Frustration among eleven commuting Pauli strings on six qubits

Each site has a spin ½ with Pauli matrices X, Y, Z, and a string is a product of these. Using the relations among its commuting terms, find the lowest eigenvalue E₀ of
  (a) H = 2Y₁Y₂Z₄ − Y₁Y₃X₅ + Z₁X₄Y₅ + 2Y₂Y₃X₆ + Z₄X₅X₆ − 2X₁X₂X₃Z₄ − X₁Z₂Z₃X₅ − 2Z₁X₂Z₃X₆ + 2Z₁Z₂Y₅Y₆ − Y₁Y₃Z₄X₆ − Z₂Y₄X₅Z₆
  (b) H = −5X₁X₂X₃ + 4Y₁Y₂X₄ − 3Y₁Y₃X₅ − 4Y₂Y₃Z₆ − 3X₂Y₄Y₆ − 4X₄X₅Z₆ − 3Z₁Z₂X₃X₄ − 5Y₁Y₂X₅Z₆ − 5Z₂Z₃Z₄Z₅ + 3Y₂Y₃X₄X₅ + 5X₃X₄Z₅X₆
  (c) H = 4Z₁X₂Z₃ − 2Y₁Y₃X₅ − 4Z₃Y₅Y₆ − 2Z₄X₅Z₆ − 2X₁X₂X₃X₅ − 5Z₁Z₂X₃Z₆ − 2X₁X₃Y₄X₆ − 5Z₁Z₃X₄Y₆ − 5Y₁X₃Z₅Y₆ − 3Z₂X₃Y₄Z₅ − 5X₂Y₄X₅X₆
  (d) H = −X₁X₂Z₃ − Y₁Y₃Z₅ − X₁Y₄X₅ − X₂Y₄Y₆ − Z₃X₅Y₆ − Z₄Z₅Z₆ + Z₁Z₂Z₃Z₄ − Y₁Y₂Z₅Z₆ + Z₁Y₃Y₄Y₅ − Z₂Y₃Y₄X₆ − X₂X₄Z₅X₆

(a) Give each string the sign that H favours: g₁ = −Y₁Y₂Z₄, g₂ = Y₁Y₃X₅, g₃ = −Z₁X₄Y₅, g₄ = −Y₂Y₃X₆, g₅ = −Z₄X₅X₆, g₆ = X₁X₂X₃Z₄, g₇ = X₁Z₂Z₃X₅, g₈ = Z₁X₂Z₃X₆, g₉ = −Z₁Z₂Y₅Y₆, g₁₀ = Y₁Y₃Z₄X₆, g₁₁ = Z₂Y₄X₅Z₆. With the projectors uₖ = (1 − gₖ)/2,
  H = −16 + 4u₁ + 2u₂ + 2u₃ + 4u₄ + 2u₅ + 4u₆ + 2u₇ + 4u₈ + 4u₉ + 2u₁₀ + 2u₁₁.

Where a product is −1, at least one factor is −1. Among the frustrated products are
  g₆g₈g₁₀ = (−Y₁Y₃Z₄X₆)(Y₁Y₃Z₄X₆) = −1, so u₆ + u₈ + u₁₀ ≥ 1
  g₁g₂g₄g₅ = (−Y₂Y₃Z₄X₅)(−Y₂Y₃X₆)(−Z₄X₅X₆) = (Z₄X₅X₆)(−Z₄X₅X₆) = −1, so u₁ + u₂ + u₄ + u₅ ≥ 1
  g₁g₄g₆g₈ = (Y₁Y₃Z₄X₆)(X₁X₂X₃Z₄)(Z₁X₂Z₃X₆) = (−Z₁X₂Z₃X₆)(Z₁X₂Z₃X₆) = −1, so u₁ + u₄ + u₆ + u₈ ≥ 1
With weights 2, 2 and 2 they add up to 4u₁ + 2u₂ + 4u₄ + 2u₅ + 4u₆ + 4u₈ + 2u₁₀ ≥ 6. No coefficient exceeds H's, so E₀ ≥ −16 + 6 = −10.

The strings g₁, g₂, g₃, g₄, g₆ and g₉ are independent, so some state has g₁ = g₂ = g₃ = g₆ = g₉ = 1, g₄ = −1. In it
  g₅ = −g₁g₂g₄ = 1
  g₇ = g₁g₂g₆ = 1
  g₈ = −g₁g₄g₆ = 1
  g₁₀ = g₁g₄ = −1
  g₁₁ = −g₁g₂g₃g₄g₉ = 1
It pays for g₄ and g₁₀, and has energy −16 + 4 + 2 = −10. The bounds meet, so E₀ = −10.

(b) Let g₁ = X₁X₂X₃, g₂ = −Y₁Y₂X₄, g₃ = Y₁Y₃X₅, g₄ = Y₂Y₃Z₆, g₅ = X₂Y₄Y₆, g₆ = X₄X₅Z₆, g₇ = Z₁Z₂X₃X₄, g₈ = Y₁Y₂X₅Z₆, g₉ = Z₂Z₃Z₄Z₅, g₁₀ = −Y₂Y₃X₄X₅, g₁₁ = −X₃X₄Z₅X₆. Then
  H = −44 + 10u₁ + 8u₂ + 6u₃ + 8u₄ + 6u₅ + 8u₆ + 6u₇ + 10u₈ + 10u₉ + 6u₁₀ + 10u₁₁.

Among the frustrated products are
  g₂g₆g₈ = (−Y₁Y₂X₅Z₆)(Y₁Y₂X₅Z₆) = −1, so u₂ + u₆ + u₈ ≥ 1
  g₄g₆g₁₀ = (Y₂Y₃X₄X₅)(−Y₂Y₃X₄X₅) = −1, so u₄ + u₆ + u₁₀ ≥ 1
  g₄g₅g₉g₁₁ = (−Z₂Y₃Y₄X₆)(Z₂Z₃Z₄Z₅)(−X₃X₄Z₅X₆) = (X₃X₄Z₅X₆)(−X₃X₄Z₅X₆) = −1, so u₄ + u₅ + u₉ + u₁₁ ≥ 1
With weights 6, 2 and 6 they add up to 6u₂ + 8u₄ + 6u₅ + 8u₆ + 6u₈ + 6u₉ + 2u₁₀ + 6u₁₁ ≥ 14, so E₀ ≥ −44 + 14 = −30.

The strings g₁, g₂, g₃, g₄, g₅ and g₉ are independent, so some state has g₁ = g₂ = g₃ = g₄ = g₉ = 1, g₅ = −1. In it
  g₆ = −g₂g₃g₄ = −1
  g₇ = g₁g₂ = 1
  g₈ = g₃g₄ = 1
  g₁₀ = g₂g₃ = 1
  g₁₁ = −g₄g₅g₉ = 1
It pays for g₅ and g₆, and has energy −44 + 6 + 8 = −30. The bounds meet, so E₀ = −30.

(c) Let g₁ = −Z₁X₂Z₃, g₂ = Y₁Y₃X₅, g₃ = Z₃Y₅Y₆, g₄ = Z₄X₅Z₆, g₅ = X₁X₂X₃X₅, g₆ = Z₁Z₂X₃Z₆, g₇ = X₁X₃Y₄X₆, g₈ = Z₁Z₃X₄Y₆, g₉ = Y₁X₃Z₅Y₆, g₁₀ = Z₂X₃Y₄Z₅, g₁₁ = X₂Y₄X₅X₆. Then
  H = −39 + 8u₁ + 4u₂ + 8u₃ + 4u₄ + 4u₅ + 10u₆ + 4u₇ + 10u₈ + 10u₉ + 6u₁₀ + 10u₁₁.

Among the frustrated products are
  g₂g₃g₉ = (−Y₁X₃Z₅Y₆)(Y₁X₃Z₅Y₆) = −1, so u₂ + u₃ + u₉ ≥ 1
  g₁g₃g₅g₉ = (−Z₁X₂Y₅Y₆)(X₁X₂X₃X₅)(Y₁X₃Z₅Y₆) = (−Y₁X₃Z₅Y₆)(Y₁X₃Z₅Y₆) = −1, so u₁ + u₃ + u₅ + u₉ ≥ 1
  g₁g₄g₈g₁₁ = (−Z₁X₂Z₃Z₄X₅Z₆)(Z₁Z₃X₄Y₆)(X₂Y₄X₅X₆) = (−X₂Y₄X₅X₆)(X₂Y₄X₅X₆) = −1, so u₁ + u₄ + u₈ + u₁₁ ≥ 1
  g₆g₇g₉g₁₀ = (−Y₁Z₂Y₄Y₆)(Y₁X₃Z₅Y₆)(Z₂X₃Y₄Z₅) = (−Z₂X₃Y₄Z₅)(Z₂X₃Y₄Z₅) = −1, so u₆ + u₇ + u₉ + u₁₀ ≥ 1
With weights 4, 4, 4 and 2 they add up to 8u₁ + 4u₂ + 8u₃ + 4u₄ + 4u₅ + 2u₆ + 2u₇ + 4u₈ + 10u₉ + 2u₁₀ + 4u₁₁ ≥ 14, so E₀ ≥ −39 + 14 = −25.

The strings g₁, g₂, g₃, g₄, g₆ and g₇ are independent, so some state has g₁ = g₂ = g₃ = g₆ = g₇ = 1, g₄ = −1. In it
  g₅ = g₁g₂ = 1
  g₈ = −g₂g₄g₇ = 1
  g₉ = −g₂g₃ = −1
  g₁₀ = g₂g₃g₆g₇ = 1
  g₁₁ = g₁g₂g₇ = 1
It pays for g₄ and g₉, and has energy −39 + 4 + 10 = −25. The bounds meet, so E₀ = −25.

(d) Let g₁ = X₁X₂Z₃, g₂ = Y₁Y₃Z₅, g₃ = X₁Y₄X₅, g₄ = X₂Y₄Y₆, g₅ = Z₃X₅Y₆, g₆ = Z₄Z₅Z₆, g₇ = −Z₁Z₂Z₃Z₄, g₈ = Y₁Y₂Z₅Z₆, g₉ = −Z₁Y₃Y₄Y₅, g₁₀ = Z₂Y₃Y₄X₆, g₁₁ = X₂X₄Z₅X₆. Then
  H = −11 + 2u₁ + 2u₂ + 2u₃ + 2u₄ + 2u₅ + 2u₆ + 2u₇ + 2u₈ + 2u₉ + 2u₁₀ + 2u₁₁.

Among the frustrated products are
  g₂g₃g₉ = (Z₁Y₃Y₄Y₅)(−Z₁Y₃Y₄Y₅) = −1, so u₂ + u₃ + u₉ ≥ 1
  g₄g₆g₁₁ = (−X₂X₄Z₅X₆)(X₂X₄Z₅X₆) = −1, so u₄ + u₆ + u₁₁ ≥ 1
With weights 2 and 2 they add up to 2u₂ + 2u₃ + 2u₄ + 2u₆ + 2u₉ + 2u₁₁ ≥ 4, so E₀ ≥ −11 + 4 = −7.

The strings g₁, g₂, g₃, g₄, g₆ and g₇ are independent, so some state has g₁ = g₂ = g₆ = g₇ = 1, g₃ = g₄ = −1. In it
  g₅ = g₁g₃g₄ = 1
  g₈ = g₁g₆g₇ = 1
  g₉ = −g₂g₃ = 1
  g₁₀ = −g₁g₂g₄g₆g₇ = 1
  g₁₁ = −g₄g₆ = 1
It pays for g₃ and g₄, and has energy −11 + 2 + 2 = −7. The bounds meet, so E₀ = −7.